At which order in the interaction does each density-matrix bound fail? Trisilane (H₃SiSiH₂SiH₃), (8e, 8o)

The model geometry is C2v, with these bond lengths in Å: Si1–Si2, Si2–Si3 2.31; Si1–H1, Si1–H2, Si3–H7, Si3–H8 1.47; Si1–H3, Si3–H6 1.46; Si2–H4, Si2–H5 1.47. Angles: Si3–Si2–Si1 116°, H4–Si2–Si1 109°, H3–Si1–Si2 114°, H1–Si1–Si2 112°. Dihedrals: H1–Si1–Si2–Si3 −59°, Si3–Si2–Si1–H3 180°, H4–Si2–Si1–H3 about −57°. H is the Coulomb Hamiltonian of 8 electrons in the 8 active orbitals of a ¹A₁ CASSCF/cc-pVDZ solution, with 21 inner orbitals (9 a₁, 2 a₂, 3 b₁, 7 b₂) kept full. The orbitals listed are the canonical Hartree–Fock orbitals of this H. This finite model is defined by its integrals in double precision, and its lower bounds say nothing about the continuum.

Orbitals (C2v labels; main atomic weights):
1 (a₁): σ(Si2–H4, Si2–H5); H4/H5 1s 51%, Si2 3p 29%
2 (a₁): σ(Si1–H3, Si3–H6); H3/H6 1s 52%, Si1/Si3 3p 35%
3 (b₂): σ(Si1–H3, Si3–H6); H3/H6 1s 55%, Si1/Si3 3p 36%
4 (b₁): σ(Si2–H4, Si2–H5); H4/H5 1s 57%, Si2 3p 42%
5 (a₁): σ*(Si–H); H3/H6 1s 30%, Si1/Si3 3p 23%, H4/H5 1s 15%
6 (b₁): σ*(Si2–H4, Si2–H5); Si2 3p 51%, H4/H5 1s 41%
7 (a₁): σ*(Si–Si, Si–H); H4/H5 1s 29%, Si2 3s 22%, H3/H6 1s 13%
8 (b₂): σ*(Si1–H3, Si3–H6); H3/H6 1s 41%, Si1/Si3 3p 38%

The determinant Φ with occupations |22220000⟩ lies at −871.4306 hartree. E is H's lowest singlet eigenvalue, in millihartree (mEh) from there, and −E will be called the correlation energy. Now let F be Φ's Fock operator and H(λ) = F + λ(H − F), with integrals again in double precision. E(λ) is its lowest singlet eigenvalue minus ⟨Φ|H(λ)|Φ⟩. How do the lower bounds on E(λ)/λ² depend on λ?

Energy bounds are rounded outwards (lower ones down, upper ones up). The gaps and percentages that follow come from the printed numbers, and are rounded up where marked ≤.

⟨H⟩ is linear in the one- and two-electron density matrices (the moments), so its minimum under conditions that every state obeys is a lower bound, here certified in interval arithmetic. The minimizing moments are called the optimum. With annihilators a, occupations n = a†a and their total N, ⟨B†B⟩ ≥ 0 for any linear combination B of monomials aa (D), a†a† (Q) or a†a (G). For aaa (T1) or a†aa (T2), the three-electron terms cancel in ⟨B†B + BB†⟩ ≥ 0. The moments are spin-invariant, and obey the sum rules ⟨X(N − 8)⟩ = ⟨XS_z⟩ = 0 for X = 1 or a†a.

The orbital energies are −565, −533, −515, −484, 506, 534, 593, 614 mEh. As λ → 0, E/λ² tends to the MP2 energy. In it, moving electrons i,j → a,b gives −c(x² + y² − xy)/Δ, with the repulsion integrals x = (i,a|j,b) and y = (i,b|j,a), the rise Δ in orbital energies, and c = 1, 2 or 4 orderings of the indices. The largest terms are:
2,3 → 5,8: (2,5|3,8) = 57 and (2,8|3,5) = 55, so −4×(57² + 55² − 57×55)/2168 = −5.8
1,4 → 6,7: (1,6|4,7) = 51 and (1,7|4,6) = 51, so −4×(51² + 51² − 51×51)/2176 = −4.8
4,4 → 6,6: (4,6|4,6) = 79, so −79²/2036 = −3.1
2,3 → 7,8: (2,7|3,8) = 39 and (2,8|3,7) = 38, so −4×(39² + 38² − 39×38)/2255 = −2.6
1,4 → 5,6: (1,5|4,6) = −36 and (1,6|4,5) = −36, so −4×(36² + 36² − 36×36)/2089 = −2.5
3,3 → 8,8: (3,8|3,8) = 70, so −70²/2258 = −2.2
2,2 → 8,8: (2,8|2,8) = 64, so −64²/2294 = −1.8
From unrounded integrals, all terms add up to −34.80 (uncertified).

Bounds on E/λ², from above by the numerically exact full-CI state Ψ, with each gap as a share of that correlation energy. Pauli caps each spin orbital at one electron, and – was not solved.
λ | weight of Φ | upper | D+Pauli | DQ | DG | DQG | DQG+T1 | DQG+T1+T2
1/32 | 0.99998 | −35.1864 | −57961 (164626%) | −96.9 (175%) | −35.613 (1.2%) | −35.531 (0.98%) | −35.1934 (0.020%) | –
1/16 | 0.99993 | −35.5831 | −29028 (81478%) | −96.4 (171%) | −36.016 (1.2%) | −35.932 (0.98%) | −35.5899 (0.019%) | –
1/8 | 0.9997 | −36.4033 | −14563 (39905%) | −95.5 (162%) | −36.848 (1.2%) | −36.760 (0.98%) | −36.4100 (0.018%) | −36.4034 (≤ 0.00028%)
1/4 | 0.9988 | −38.1592 | −7333 (19117%) | −93.7 (146%) | −38.632 (1.2%) | −38.532 (0.98%) | −38.1659 (0.018%) | −38.1593 (≤ 0.00027%)
1/2 | 0.9941 | −42.2126 | −3725 (8724%) | −90.4 (114%) | −42.751 (1.3%) | −42.622 (0.97%) | −42.2215 (0.021%) | −42.2127 (≤ 0.00024%)
1 | 0.963 | −53.3948 | −1937 (3528%) | −85.0 (59%) | −54.122 (1.4%) | −53.898 (0.94%) | −53.4190 (0.045%) | −53.3954 (0.0011%)
2 | 0.576 | −104.0480 | −1093 (950%) | −639 (514%) | −106.34 (2.2%) | −105.643 (1.5%) | −104.340 (0.28%) | −104.0744 (0.025%)
−1/2 | 0.9971 | −29.5610 | −5909 (19889%) | −208.9 (607%) | −29.934 (1.3%) | −29.860 (1.0%) | −29.5818 (0.070%) | −29.5612 (≤ 0.00068%)
−1 | 0.991 | −25.6788 | −3565 (13783%) | −2195 (8448%) | −26.028 (1.4%) | −25.947 (1.0%) | −25.7182 (0.15%) | −25.6790 (≤ 0.00078%)
seconds at λ = 1 | – | – | 0.04 | 0.07 | 0.09 | 0.1 | 0.2 | 1.6

If a gap in E goes as λᵖ, then doubling λ multiplies the gap in E/λ² by 2ᵖ⁻².
conditions | λ | p
D+Pauli | 1/32 to 1/16 | 2 + log₂(28992.4169/57925.8136) = 1.0
DQ | 1/32 to 1/16 | 2 + log₂(60.8169/61.7136) = 2.0
DG | 1/32 to 1/16 | 2 + log₂(0.4329/0.4266) = 2.0
DQG | 1/32 to 1/16 | 2 + log₂(0.3489/0.3446) = 2.0
DQG+T1 | 1/32 to 1/16 | 2 + log₂(0.0068/0.0070) = 2.0
To judge by these couplings: D+Pauli fails already at first order; DQ, DG, DQG and DQG+T1 get the second-order (MP2) term wrong; DQG+T1+T2 is too tight to measure.

An eigenvalue is the least value of a condition's mean square over B with coefficients of norm 1. These are uncertified, like the moments below (– if above −10⁻⁵).
λ | 1/8 | 1/4 | 1/2 | 1 | 2 | −1/2 | −1
G at the DQ optimum | −0.0054 | −0.020 | −0.071 | −0.24 | −3.0 | −0.099 | −3.0
T1 at the DQG optimum | −0.00001 | −0.00004 | −0.00021 | −0.0013 | −0.031 | −0.00029 | −0.0013
T2 at the DQG optimum | −0.00002 | −0.00007 | −0.00032 | −0.0020 | −0.045 | −0.0010 | −0.0033

At λ = 1/4, the DQ optimum violates G, for example on orbitals 2, 3 [σ(Si1–H3, Si3–H6)]. Take B₁ = a†₃↑a₂↓ and B₂ = a†₂↑a₃↓.
rounded mean of | Ψ | DQ
B₁†B₁ = n₂↓(1−n₃↑) = n₂↓ − n₂↓n₃↑ | 0.0002 | −0.0002
B₂†B₂ = (1−n₂↑)n₃↓ = n₃↓ − n₂↑n₃↓ | 0.0001 | −0.0002
B₁†B₂ = a†₂↓a₃↑a†₂↑a₃↓ = −a†₂↑a†₂↓a₃↓a₃↑ | −0.0001 | −0.0008
The last column's −0.0002 for B₁ is already impossible, and the cross term makes it worse. For B = B₁ + B₂, ⟨B†B⟩ = −0.0002 − 0.0002 − 2×0.0008 = −0.0020, against 0.0001 in Ψ.

At λ = 1/4, the DQG optimum violates T1, for example on orbitals 1, 4 [σ(Si2–H4, Si2–H5)], 5 [σ*(Si–H)] and 7 [σ*(Si–Si, Si–H)]. Take B₁ = a₅↓a₄↑a₁↑ and B₂ = a₇↓a₄↑a₁↑ (braces are anticommutators).
rounded mean of | Ψ | DQG
{B₁†, B₁} = n₁↑n₄↑n₅↓ + (1−n₁↑)(1−n₄↑)(1−n₅↓) = 1 − n₁↑ − n₄↑ − n₅↓ + n₁↑n₄↑ + n₁↑n₅↓ + n₄↑n₅↓ | 0.000217 | 0.000223
{B₂†, B₂} = n₁↑n₄↑n₇↓ + (1−n₁↑)(1−n₄↑)(1−n₇↓) | 0.000096 | 0.000078
{B₁†, B₂} = [n₁↑n₄↑ − (1−n₁↑)(1−n₄↑)]a†₅↓a₇↓ = −(1 − n₁↑ − n₄↑)a†₅↓a₇↓ | 0.000141 | 0.000147
In the last column the cross term's size exceeds the Cauchy–Schwarz limit √(0.000223×0.000078) = 0.000132. For B = B₁ − 2B₂, ⟨B†B + BB†⟩ = 0.000223 + 4×0.000078 − 4×0.000147 = −0.000053, against 0.000037 in Ψ.

At λ = 1/4, the DQG optimum violates T2, for example on orbitals 1, 4 [σ(Si2–H4, Si2–H5)] and 6 [σ*(Si2–H4, Si2–H5)]. Take B₁ = a†₄↓a₆↑a₁↑ and B₂ = a†₁↓a₆↑a₄↑.
rounded mean of | Ψ | DQG
{B₁†, B₁} = n₁↑(1−n₄↓)n₆↑ + (1−n₁↑)n₄↓(1−n₆↑) = n₄↓ − n₁↑n₄↓ + n₁↑n₆↑ − n₄↓n₆↑ | 0.000208 | 0.000273
{B₂†, B₂} = (1−n₁↓)n₄↑n₆↑ + n₁↓(1−n₄↑)(1−n₆↑) | 0.000149 | 0.000104
{B₁†, B₂} = −[n₆↑ + (1−n₆↑)]a†₁↑a†₁↓a₄↓a₄↑ = −a†₁↑a†₁↓a₄↓a₄↑ | −0.000165 | −0.000184
In the last column the cross term's size exceeds the Cauchy–Schwarz limit √(0.000273×0.000104) = 0.000168. For B = B₁ + 2B₂, ⟨B†B + BB†⟩ = 0.000273 + 4×0.000104 − 4×0.000184 = −0.000047, against 0.000144 in Ψ.

At λ = 2, the DQ optimum violates G, for example on orbitals 4 [σ(Si2–H4, Si2–H5)] and 8 [σ*(Si1–H3, Si3–H6)]. For B = a†₄↑a₈↓, B†B = (1−n₄↑)n₈↓ = n₈↓ − n₄↑n₈↓ has the mean 0.016 in Ψ, but −1.492 in that optimum.

At λ = −1, the DG optimum violates Q, for example on orbitals 1 [σ(Si2–H4, Si2–H5)], 2, 3 [σ(Si1–H3, Si3–H6)], 5 [σ*(Si–H)] and 8 [σ*(Si1–H3, Si3–H6)]. Take B₁ = a†₁↑a†₁↓, B₂ = a†₃↑a†₈↓ and B₃ = a†₂↑a†₅↓.
rounded mean of | Ψ | DG
B₁†B₁ = (1−n₁↑)(1−n₁↓) = 1 − n₁↑ − n₁↓ + n₁↑n₁↓ | 0.00103 | 0.00114
B₂†B₂ = (1−n₃↑)(1−n₈↓) = 1 − n₃↑ − n₈↓ + n₃↑n₈↓ | 0.00116 | 0.00087
B₃†B₃ = (1−n₂↑)(1−n₅↓) = 1 − n₂↑ − n₅↓ + n₂↑n₅↓ | 0.00132 | 0.00077
B₁†B₂ = a₁↓a₁↑a†₃↑a†₈↓ = a†₃↑a†₈↓a₁↓a₁↑ | 0.00000 | 0.00104
B₁†B₃ = a₁↓a₁↑a†₂↑a†₅↓ = a†₂↑a†₅↓a₁↓a₁↑ | 0.00000 | 0.00049
B₂†B₃ = a₈↓a₃↑a†₂↑a†₅↓ = a†₂↑a†₅↓a₈↓a₃↑ | −0.00088 | −0.00061
For B = B₁ − B₂ − B₃, the last column gives ⟨B†B⟩ = 0.00114 + 0.00087 + 0.00077 − 2×0.00104 − 2×0.00049 − 2×0.00061 = −0.00150, against 0.00175 in Ψ.

The DQ gap is 43 times the DG gap with repulsion (λ = 1), and 6212 times it with attraction (λ = −1).